H in a magnetic field of 5 and in a tube of radius 1.5, odd in z: bounding the mean square of z from both sides by a moment bootstrap

An electron moves at distance r from a charge 1 fixed at the origin, and at distance ρ from the z axis. A magnetic field of strength 5 is parallel to z. In the symmetric gauge, and with spin left out, it adds 5²/8 times the squared distance from the axis. A hard wall confines it to ρ ≤ 1.5. E is the lowest level with angular momentum 0 about the z axis that is odd in z. In atomic units
  H = −∇²/2 + V, with V = 25ρ²/8 − 1/r.
Take it as known from a trial state that E ≤ 2.23004. The trial state's other means are not bounds, however. The task is to bound the mean square of z in the exact state, without a basis set.

The configurations are 0 ≤ ρ ≤ r with ρ ≤ 1.5. The lowest state is unique and has no nodes beyond those that its symmetry forces, so it is χ times a function of r and ρ, where χ = z. As ∇²χ = 0, ∇²(χf) = χΔf, where Δf = ∇²f + 2∇χ·∇f/χ. Then
  |∇r|² = 1, |∇ρ|² = 1, ∇r·∇ρ = ρ/r, Δr = 4/r, Δρ = 1/ρ.
The quantity to bound is the mean of O = r² − ρ². In the trial state, which comes from a large variational calculation, this mean is about 5.39 (computed).

Let ψ be the lowest state, ⟨X⟩ the mean of X with weight |ψ|², and g = ∇ ln(ψ/χ). For any function f, ⟨f(H − E)⟩ = 0, which after integrating by parts reads
  ⟨f|g|²/2 + f(V − E) − Δf/4⟩ = 0.
For any vector field Y, integrating by parts gives
  ⟨Y·g + div Y/2⟩ = 0,
where div includes the weight |χ|², so that div(h∇v) = ∇h·∇v + hΔv. Here Y and ∇f must stay bounded near the charges, have no jumps, and grow at most like a power, so that no boundary term is left. The bootstrap keeps a few of these identities, forgets that they come from a wave function, and allows any probability distribution of the configuration and of g that satisfies them. The bound is the most extreme mean of any allowed distribution. An identity that this distribution already satisfies can't improve it alone. One that it violates may not either, if other distributions tie with it. To prove a bound, add the identities with multipliers, so that f and Y become sums. Completing the square in g gives
  ⟨f(V − E) − Δf/4 + div Y/2 − |Y|²/(2f)⟩ ≤ 0, provided that f ≥ 0.
As f ≥ 0, this stays true with E raised to 2.23004. Call the function in these brackets U. Then if O + U ≥ C everywhere, ⟨O⟩ ≥ C, and if O − U ≤ C everywhere, ⟨O⟩ ≤ C. “Proved” means that this was verified rigorously for all configurations by Bernstein subdivision. Proved bounds are rounded outwards. Limits are for ε → 0⁺, and a vanishing probability can still add to a mean that is large there. The distributions are rounded, so they meet even the kept identities only to within about 3% of their terms.

Each round scans a list of 16 simple identities for single additions, taking each f with its matching Y. It also looks for groups, by adding all the identities up to some degree and, if they gain, dropping the least useful in turn. It sets aside additions that gain too little, are numerically doubtful, or would bring more than 6 new identities or 14 in all. Of the rest it keeps the one with the largest estimate of ln(old gap/new gap)/(n + 1), even if another has a better bound. Here n is the number of identities added, and the gap is to the trial state's mean of O. Any other additions shown are picked afterwards, and only if their bounds are worse and don't nearly tie. The tests on the distributions also come afterwards, and play no part in the choice.

First the lower bound. Start with (1) and (2):
  (1) f = 1: ⟨|g|²⟩/2 + 25⟨ρ²⟩/8 − ⟨1/r⟩ − E = 0.
  (2) Y = ∇r: ⟨∇r·g⟩ + 2⟨1/r⟩ = 0.
With f = 0.3 and Y = 0.8∇r, ⟨O⟩ ≥ 0.4 is proved.

Round 1. Some of the candidate identities:
  (3) Y = ρ∇ρ: ⟨ρ∇ρ·g⟩ + 1 = 0.
  (4) f = r: ⟨r|g|²⟩/2 − ⟨1/r⟩ − 1 + 25⟨rρ²⟩/8 − E⟨r⟩ = 0.
  (5) Y = r∇r: ⟨r∇r·g⟩ + 5/2 = 0.
  (6) f = r²: ⟨r²|g|²⟩/2 − 5/2 − ⟨r⟩ + 25⟨r²ρ²⟩/8 − E⟨r²⟩ = 0.
  (7) f = ρ²: ⟨ρ²|g|²⟩/2 − 1 − ⟨ρ²/r⟩ + 25⟨ρ⁴⟩/8 − E⟨ρ²⟩ = 0.
  (8) Y = ρ²∇r: ⟨ρ²∇r·g⟩ + 3⟨ρ²/r⟩ = 0.
  (9) Y = ρ³∇ρ: ⟨ρ³∇ρ·g⟩ + 2⟨ρ²⟩ = 0.
Adding identities to those kept so far would give (computed):
  (3), (4), (5) and (6): ⟨O⟩ ≥ 2.1
  (7) and (8): no gain (meaning under about 1% of what is left to gain)
  (9): no gain
  (3): ⟨O⟩ ≥ 0.7
  (4) and (5): ⟨O⟩ ≥ 0.9
Keep (3), (4), (5) and (6). Leaving one of them out would give, for example (computed):
  (3), (4) and (6) alone: ⟨O⟩ ≥ 1.3
  (3), (4) and (5) alone: ⟨O⟩ ≥ 1.5
With f = 10.4 − 2r + 0.4r² and Y = (5.2 + 2.7r)∇r + 15ρ∇ρ, ⟨O⟩ ≥ 2 is proved.
One more round was tried, but did not end in a better proved bound.

Now the upper bound. Start with (1) and (2).
No bound is found with these alone, so the search first adds (6), (10) and (11):
  (10) Y = r²∇r: ⟨r²∇r·g⟩ + 3⟨r⟩ = 0.
  (11) Y = r²ρ∇ρ: ⟨r²ρ∇ρ·g⟩ + ⟨r²⟩ + ⟨ρ²⟩ = 0.
With f = 0.09 + 6.5r² and Y = (5 + 2.5r²)∇r + 16r²ρ∇ρ, ⟨O⟩ ≤ 12.1 is proved.
The allowed distribution with the largest ⟨O⟩ is about this one (computed), which no wave function has:
  probability 0.8594 at r = 2.73, ρ = 0 (along the axis), with g = −0.487∇r
  probability 0.14 at r = 3.9, ρ = 1.5 (at the wall, at 23° to the axis), with g = −0.43∇r − 3.69∇ρ
  probability 0.0006 at r = 0.1, ρ = 0.1 (perpendicular to the axis), with g = −32.4∇r − 0.1∇ρ
  probability 3.7ε² at r = 1/ε, ρ = 0 (far away, along the axis), with g = −0.385∇r

Round 1. Some of the candidate identities, tested on this distribution with E = 2.23004:
  (3) as above.
    Here the left side is −0.81 + 1.00 ≈ 0.19.
  (7) as above.
    Here the left side is 2.37 − 1.00 − 0.08 + 2.21 − 0.70 ≈ 2.80.
  (12) Y = rρ∇ρ: ⟨rρ∇ρ·g⟩ + ⟨r⟩ + ⟨ρ²/r⟩/2 = 0.
    Here the left side is −3.16 + 2.89 + 0.04 ≈ −0.23.
  (9) as above.
    Here the left side is −1.82 + 0.63 ≈ −1.19.
  (5) as above.
    Here the left side is −2.15 + 2.50 ≈ 0.35.
  (4) as above.
    Here the left side is 4.41 − 0.36 − 1.00 + 3.84 − 6.45 ≈ 0.44.
Adding identities to those kept so far would give (computed):
  (3): ⟨O⟩ ≤ 11.8
  (7), (9) and (12): ⟨O⟩ ≤ 10.2
  (5): ⟨O⟩ ≤ 11.3
  (4) and (5): ⟨O⟩ ≤ 11.1
Keep (7), (9) and (12). Leaving one of them out would give, for example (computed):
  (7) and (12) alone: ⟨O⟩ ≤ 11.8
  (7) and (9) alone: ⟨O⟩ ≤ 11.8
With f = 0.1 + 7.61r² − 7.5ρ² and Y = (1 + 3.94r²)∇r + (−3.7rρ + 19r²ρ − 19ρ³)∇ρ, ⟨O⟩ ≤ 10.3 is proved.
One more round was tried, but did not end in a better proved bound.

Together, 2 ≤ ⟨O⟩ ≤ 10.3.